A wire network of eight cells at flux 2/5 per square

1 2 ·
3 4 5
6 7 8

Equal digits mark the unit squares of one cell, and thin wires follow the cells' outlines. With f = 2/5 flux quanta per square, bound the lowest eigenvalue λ of (−i d/ds − a)², where a is the vector potential along a wire and junctions are Kirchhoff. In a superconductor, λ sets the Little–Parks shift of Tc.

Bounds are rounded outwards (lower ones down, upper ones up). Percentages come from the printed bounds.

From the picture's lower left corner, the junctions are at A(1, 3), B(0, 2), C(1, 2), D(2, 2), E(0, 1), F(1, 1), G(2, 1), H(3, 1), I(1, 0), J(2, 0). A ring of length P whose flux is δ from an integer costs at least (2πδ/P)². Share out each wire's kinetic energy among rings:

cells enclosed | wires | P | flux | level | share | share×level ≥
1 | AB AC BC | 4 | 2/5 | π²/25 | 1/2 | 0.197
2 | AC AD CD | 4 | 2/5 | π²/25 | 1/2 | 0.197
3 | BC BE CF EF | 4 | 2/5 | π²/25 | 1/2 | 0.197
4 | CD CF DG FG | 4 | 2/5 | π²/25 | 1/2 | 0.197
5 | DG DH GH | 4 | 2/5 | π²/25 | 1/2 | 0.197
6 | EF EI FI | 4 | 2/5 | π²/25 | 1/2 | 0.197
7 | FG FI GJ IJ | 4 | 2/5 | π²/25 | 1/2 | 0.197
8 | GH GJ HJ | 4 | 2/5 | π²/25 | 1/2 | 0.197
1, 2, 3, 4, 5, 6, 7, 8 | AB AD BE DH EI HJ IJ | 12 | 16/5 | π²/900 | 1/2 | 0.005

No wire's shares may exceed 1 in all, and each wire collects share×level from every ring through it. The phase θ is for later.

wire | cells beside it | ℓ | θ = 2πf∫x dy | share used | cost per probability
AB | 1 | 2 | 0 | 1 | 0.197 + 0.005 = 0.202
AC | 1, 2 | 1 | −4π/5 | 1 | 0.197 + 0.197 = 0.394
AD | 2 | 2 | −8π/5 | 1 | 0.197 + 0.005 = 0.202
BC | 1, 3 | 1 | 0 | 1 | 0.197 + 0.197 = 0.394
BE | 3 | 1 | 0 | 1 | 0.197 + 0.005 = 0.202
CD | 2, 4 | 1 | 0 | 1 | 0.197 + 0.197 = 0.394
CF | 3, 4 | 1 | −4π/5 | 1 | 0.197 + 0.197 = 0.394
DG | 4, 5 | 1 | −8π/5 | 1 | 0.197 + 0.197 = 0.394
DH | 5 | 2 | −12π/5 | 1 | 0.197 + 0.005 = 0.202
EF | 3, 6 | 1 | 0 | 1 | 0.197 + 0.197 = 0.394
EI | 6 | 2 | 0 | 1 | 0.197 + 0.005 = 0.202
FG | 4, 7 | 1 | 0 | 1 | 0.197 + 0.197 = 0.394
FI | 6, 7 | 1 | −4π/5 | 1 | 0.197 + 0.197 = 0.394
GH | 5, 8 | 1 | 0 | 1 | 0.197 + 0.197 = 0.394
GJ | 7, 8 | 1 | −8π/5 | 1 | 0.197 + 0.197 = 0.394
HJ | 8 | 2 | −12π/5 | 1 | 0.197 + 0.005 = 0.202
IJ | 7 | 1 | 0 | 1 | 0.197 + 0.005 = 0.202

The cheapest wire bounds the whole, so λ ≥ 0.202, set by AB, AD, BE, DH, EI, HJ and IJ. From above, London's trial state has constant modulus. If its phase winds (1, 0, 0, 1, 0, 0, 0, 1) times around the cells, its loop currents 2πj obey Kirchhoff's equations, with lengths as resistances and winding − flux as the source:

4j₁ − j₂ − j₃ = 1 − 2/5
−j₁ + 4j₂ − j₄ = −2/5
−j₁ + 4j₃ − j₄ − j₆ = −2/5
−j₂ − j₃ + 4j₄ − j₅ − j₇ = 1 − 2/5
−j₄ + 4j₅ − j₈ = −2/5
−j₃ + 4j₆ − j₇ = −2/5
−j₄ − j₆ + 4j₇ − j₈ = −2/5
−j₅ − j₇ + 4j₈ = 1 − 2/5

Thus j ≈ (0.1157, −0.0507, −0.0866, 0.0813, −0.0507, −0.1433, −0.0866, 0.1157), and Σj×(right side) ≈ 0.3548. Times 4π², over the total length 22, this gives λ ≤ 0.6367. The windings (0, 0, 1, 0, 1, 0, 1, 0) give the next-lowest value, 0.6453.

Solving on each wire gives an exact count. The levels below k² number Σ⌊kℓ/π⌋ plus the negative pivots of the Hermitian matrix with diagonal Σ cot kℓ and off-diagonals −Σexp(iθ)/sin kℓ.

Here every kℓ is below π, so only the pivots count.

k | pivots, A to J | count
0.6754 | 1.70, 2.10, 3.01, 1.94, 1.24, 2.85, 3.16, 0.678, 1.36, 0.0028 | 0
0.6755 | 1.69, 2.10, 3.01, 1.94, 1.24, 2.84, 3.16, 0.677, 1.36, −0.0011 | 1

The count gives 0.45616 ≤ λ ≤ 0.45631. The rings reach 44% of that upper bound, and London's exceeds it by 40%.

The three methods at this and other fields:

flux f | rings' bound, best shares | λ | London's bound | windings
1/20 | 0.0164 | 0.0258 to 0.0259 | 0.0260 | (0, 0, 0, 0, 0, 0, 0, 0)
1/10 | 0.0659 | 0.101 to 0.102 | 0.104 | (0, 0, 0, 0, 0, 0, 0, 0)
1/5 | 0.142 | 0.271 to 0.272 | 0.362 | (0, 0, 0, 1, 0, 0, 0, 0)
3/10 | 0.175 | 0.413 to 0.414 | 0.529 | (0, 0, 0, 1, 0, 0, 0, 0)
2/5 | 0.202 | 0.45616 to 0.45631 | 0.637 | (1, 0, 0, 1, 0, 0, 0, 1)
1/2 | 0.313 | 0.435 to 0.436 | 0.565 | (0, 1, 1, 0, 1, 0, 1, 0)